Sharing the field among bonds: the XYZ model in a field on an open ladder of three rungs

Each site has a spin ½ with Pauli matrices X, Y, Z, and a string is a product of these. Enclose the lowest eigenvalue E₀ of
  (a) H = −3X₁X₂ − Y₁Y₂ + 2X₁X₃ + 2Z₁Z₃ + 2X₂X₄ + 2Z₂Z₄ + 4X₃X₄ − 2Y₃Y₄ + 2X₃X₅ + 2Z₃Z₅ + 2X₄X₆ + 2Z₄Z₆ − 3X₅X₆ − Y₅Y₆ − 6Z₁ − 6Z₂ − 8Z₃ − 8Z₄ − 6Z₅ − 6Z₆
  (b) H = −6X₁X₂ + 2Z₁Z₂ − 2X₁X₃ + Y₁Y₃ + 2Z₁Z₃ − 2X₂X₄ + Y₂Y₄ + 2Z₂Z₄ − 4X₃X₄ − Y₃Y₄ − 8X₃X₅ − 2Y₃Y₅ − 8X₄X₆ − 2Y₄Y₆ − 6X₅X₆ + 2Z₅Z₆ − 6Z₁ − 6Z₂ − 8Z₃ − 8Z₄ − 8Z₅ − 8Z₆
  (c) H = −9X₁X₂ − Y₁Y₂ − 17X₁X₃ − Y₁Y₃ + Z₁Z₃ − 17X₂X₄ − Y₂Y₄ + Z₂Z₄ − 9X₃X₄ − Y₃Y₄ − 17X₃X₅ − Y₃Y₅ + Z₃Z₅ − 17X₄X₆ − Y₄Y₆ + Z₄Z₆ − 9X₅X₆ − Y₅Y₆ − 9Z₁ − 9Z₂ − 15Z₃ − 15Z₄ − 9Z₅ − 9Z₆
  (d) H = 2X₁X₂ − 5X₁X₃ − 2Y₁Y₃ − 5X₂X₄ − 2Y₂Y₄ + 4X₃X₄ − Z₃Z₄ − 5X₃X₅ − 2Y₃Y₅ − 5X₄X₆ − 2Y₄Y₆ + 2X₅X₆ − 6Z₁ − 6Z₂ − 8Z₃ − 8Z₄ − 6Z₅ − 6Z₆

Bounds are rounded outwards (lower ones down, upper ones up). Percentages come from the rounded numbers as printed.

(a) Giving each term its own lowest eigenvalue, E₀ ≥ −70. On one bond, ZZ = q = ±1 is conserved, so YY = −qXX and the second Z is q times the first. That leaves two anticommuting strings, so xXX + yYY + zZZ with fields −b and −b′ has the lowest level qz − √((x − qy)² + (b + qb′)²), listed below for q = 1 and then −1. Each site's field may be divided among its bonds so as to raise the total. Split H into the left sides of
  −3X₁X₂ − Y₁Y₂ − (5/2)Z₁ − (5/2)Z₂ ≥ min(−√(2² + 5²), −√(4² + 0²)) = −√29
  2X₁X₃ + 2Z₁Z₃ − (7/2)Z₁ − (5/2)Z₃ ≥ min(2 − √(2² + 6²), −2 − √(2² + 1²)) = 2 − 2√10
  2X₂X₄ + 2Z₂Z₄ − (7/2)Z₂ − (5/2)Z₄ ≥ 2 − 2√10
  4X₃X₄ − 2Y₃Y₄ − 3Z₃ − 3Z₄ ≥ min(−√(6² + 6²), −√(2² + 0²)) = −6√2
  2X₃X₅ + 2Z₃Z₅ − (5/2)Z₃ − (7/2)Z₅ ≥ 2 − 2√10
  2X₄X₆ + 2Z₄Z₆ − (5/2)Z₄ − (7/2)Z₆ ≥ 2 − 2√10
  −3X₅X₆ − Y₅Y₆ − (5/2)Z₅ − (5/2)Z₆ ≥ −√29
So E₀ ≥ 8 − 6√2 − 8√10 − 2√29 ≥ −36.5539.

For an upper bound, take these blocks side by side (unnormalized, with Z = 1 on ↑):
  7|↑↑⟩ + |↓↓⟩ on sites 1 and 2, with ⟨X₁⟩ = ⟨X₂⟩ = 0, ⟨Z₁⟩ = ⟨Z₂⟩ = 24/25, ⟨X₁X₂⟩ = 7/25, ⟨Y₁Y₂⟩ = −7/25
  3|↑↑⟩ − |↓↓⟩ on sites 3 and 4, with ⟨X₃⟩ = ⟨X₄⟩ = 0, ⟨Z₃⟩ = ⟨Z₄⟩ = 4/5, ⟨X₃X₄⟩ = −3/5, ⟨Y₃Y₄⟩ = 3/5
  7|↑↑⟩ + |↓↓⟩ on sites 5 and 6, with ⟨X₅⟩ = ⟨X₆⟩ = 0, ⟨Z₅⟩ = ⟨Z₆⟩ = 24/25, ⟨X₅X₆⟩ = 7/25, ⟨Y₅Y₆⟩ = −7/25
A term's mean is the product of its parts' means in the blocks. This gives ⟨H⟩ = −3·(7/25) + 7/25 + 2·(24/25)·(4/5) + 2·(24/25)·(4/5) + 4·(−3/5) − 2·(3/5) + 2·(4/5)·(24/25) + 2·(4/5)·(24/25) − 3·(7/25) + 7/25 − 6·(24/25) − 6·(24/25) − 8·(4/5) − 8·(4/5) − 6·(24/25) − 6·(24/25) = −34.416.

Hence −36.5539 ≤ E₀ ≤ −34.416, a gap of 6.2% of the trial energy's depth below the spectrum's mean (at 0). Numerically (uncertified) E₀ ≈ −34.9938, so the lower bound has 73% of the slack.

(b) Term by term, E₀ ≥ −95. Split H into the left sides of
  −6X₁X₂ + 2Z₁Z₂ − 4Z₁ − 4Z₂ ≥ min(2 − √(6² + 8²), −2 − √(6² + 0²)) = −8
  −2X₁X₃ + Y₁Y₃ + 2Z₁Z₃ − 2Z₁ − 2Z₃ ≥ min(2 − √(3² + 4²), −2 − √(1² + 0²)) = −3
  −2X₂X₄ + Y₂Y₄ + 2Z₂Z₄ − 2Z₂ − 2Z₄ ≥ −3
  −4X₃X₄ − Y₃Y₄ − 2Z₃ − 2Z₄ ≥ min(−√(3² + 4²), −√(5² + 0²)) = −5
  −8X₃X₅ − 2Y₃Y₅ − 4Z₃ − 4Z₅ ≥ min(−√(6² + 8²), −√(10² + 0²)) = −10
  −8X₄X₆ − 2Y₄Y₆ − 4Z₄ − 4Z₆ ≥ −10
  −6X₅X₆ + 2Z₅Z₆ − 4Z₅ − 4Z₆ ≥ −8
So E₀ ≥ −47.

Both values of q tie on every bond, as these fields are tuned to make a product state exact. With ⟨Z⟩ = 1/2 and ⟨X⟩ = √3/2 on every site, ⟨H⟩ = −36·(3/4) + 8·(1/4) − 44·(1/2) = −47. The bounds meet, so E₀ = −47.

(c) Term by term, E₀ ≥ −172. Split H into the left sides of
  −9X₁X₂ − Y₁Y₂ − 3Z₁ − 3Z₂ ≥ min(−√(8² + 6²), −√(10² + 0²)) = −10
  −17X₁X₃ − Y₁Y₃ + Z₁Z₃ − 6Z₁ − 6Z₃ ≥ min(1 − √(16² + 12²), −1 − √(18² + 0²)) = −19
  −17X₂X₄ − Y₂Y₄ + Z₂Z₄ − 6Z₂ − 6Z₄ ≥ −19
  −9X₃X₄ − Y₃Y₄ − 3Z₃ − 3Z₄ ≥ −10
  −17X₃X₅ − Y₃Y₅ + Z₃Z₅ − 6Z₃ − 6Z₅ ≥ −19
  −17X₄X₆ − Y₄Y₆ + Z₄Z₆ − 6Z₄ − 6Z₆ ≥ −19
  −9X₅X₆ − Y₅Y₆ − 3Z₅ − 3Z₆ ≥ −10
So E₀ ≥ −106.

With ⟨Z⟩ = 1/3 and ⟨X⟩ = 2√2/3 on every site, ⟨H⟩ = −95·(8/9) + 4·(1/9) − 66·(1/3) = −106. The bounds meet, so E₀ = −106.

(d) Term by term, E₀ ≥ −77. Split H into the left sides of
  2X₁X₂ − Z₁ − 2Z₂ ≥ min(−√(2² + 3²), −√(2² + 1²)) = −√13
  −5X₁X₃ − 2Y₁Y₃ − 5Z₁ − 2Z₃ ≥ min(−√(3² + 7²), −√(7² + 3²)) = −√58
  −5X₂X₄ − 2Y₂Y₄ − 4Z₂ − (5/2)Z₄ ≥ min(−√(3² + (13/2)²), −√(7² + (3/2)²)) = −√205/2
  4X₃X₄ − Z₃Z₄ − (7/2)Z₃ − (5/2)Z₄ ≥ min(−1 − √(4² + 6²), 1 − √(4² + 1²)) = −1 − 2√13
  −5X₃X₅ − 2Y₃Y₅ − (5/2)Z₃ − 4Z₅ ≥ −√205/2
  −5X₄X₆ − 2Y₄Y₆ − 3Z₄ − (7/2)Z₆ ≥ min(−√(3² + (13/2)²), −√(7² + (1/2)²)) = −√205/2
  2X₅X₆ − 2Z₅ − (5/2)Z₆ ≥ min(−√(2² + (9/2)²), −√(2² + (1/2)²)) = −√97/2
So E₀ ≥ −1 − 3√13 − √58 − √97/2 − 3√205/2 ≥ −45.8336.

For an upper bound, take these blocks side by side:
  6|↑↑⟩ − 2|↑↓⟩ + 2|↓↑⟩ − |↓↓⟩ on sites 1 and 2, with ⟨X₁⟩ = 28/45, ⟨Y₁⟩ = ⟨Y₂⟩ = 0, ⟨Z₁⟩ = ⟨Z₂⟩ = 7/9, ⟨X₂⟩ = −28/45, ⟨X₁X₂⟩ = −4/9
  5|↑↑⟩ + 2|↑↓⟩ + 2|↓↑⟩ + |↓↓⟩ on sites 3 and 5, with ⟨X₃⟩ = ⟨Z₃⟩ = ⟨X₅⟩ = ⟨Z₅⟩ = 12/17, ⟨Y₃⟩ = 0, ⟨X₃X₅⟩ = 9/17, ⟨Y₃Y₅⟩ = −1/17
  5|↑↑⟩ − 2|↑↓⟩ − 2|↓↑⟩ + |↓↓⟩ on sites 4 and 6, with ⟨X₄⟩ = ⟨X₆⟩ = −12/17, ⟨Y₄⟩ = 0, ⟨Z₄⟩ = ⟨Z₆⟩ = 12/17, ⟨X₄X₆⟩ = 9/17, ⟨Y₄Y₆⟩ = −1/17
This gives ⟨H⟩ = 2·(−4/9) − 5·(28/45)·(12/17) − 5·(−28/45)·(−12/17) + 4·(12/17)·(−12/17) − (12/17)·(12/17) − 5·(9/17) − 2·(−1/17) − 5·(9/17) − 2·(−1/17) + 2·(12/17)·(−12/17) − 6·(7/9) − 6·(7/9) − 8·(12/17) − 8·(12/17) − 6·(12/17) − 6·(12/17) ≤ −42.9257.

Hence −45.8336 ≤ E₀ ≤ −42.9257, a gap of 6.8% of the trial energy's depth below the spectrum's mean (at 0). Numerically E₀ ≈ −44.1598, so the lower bound has 58% of the slack.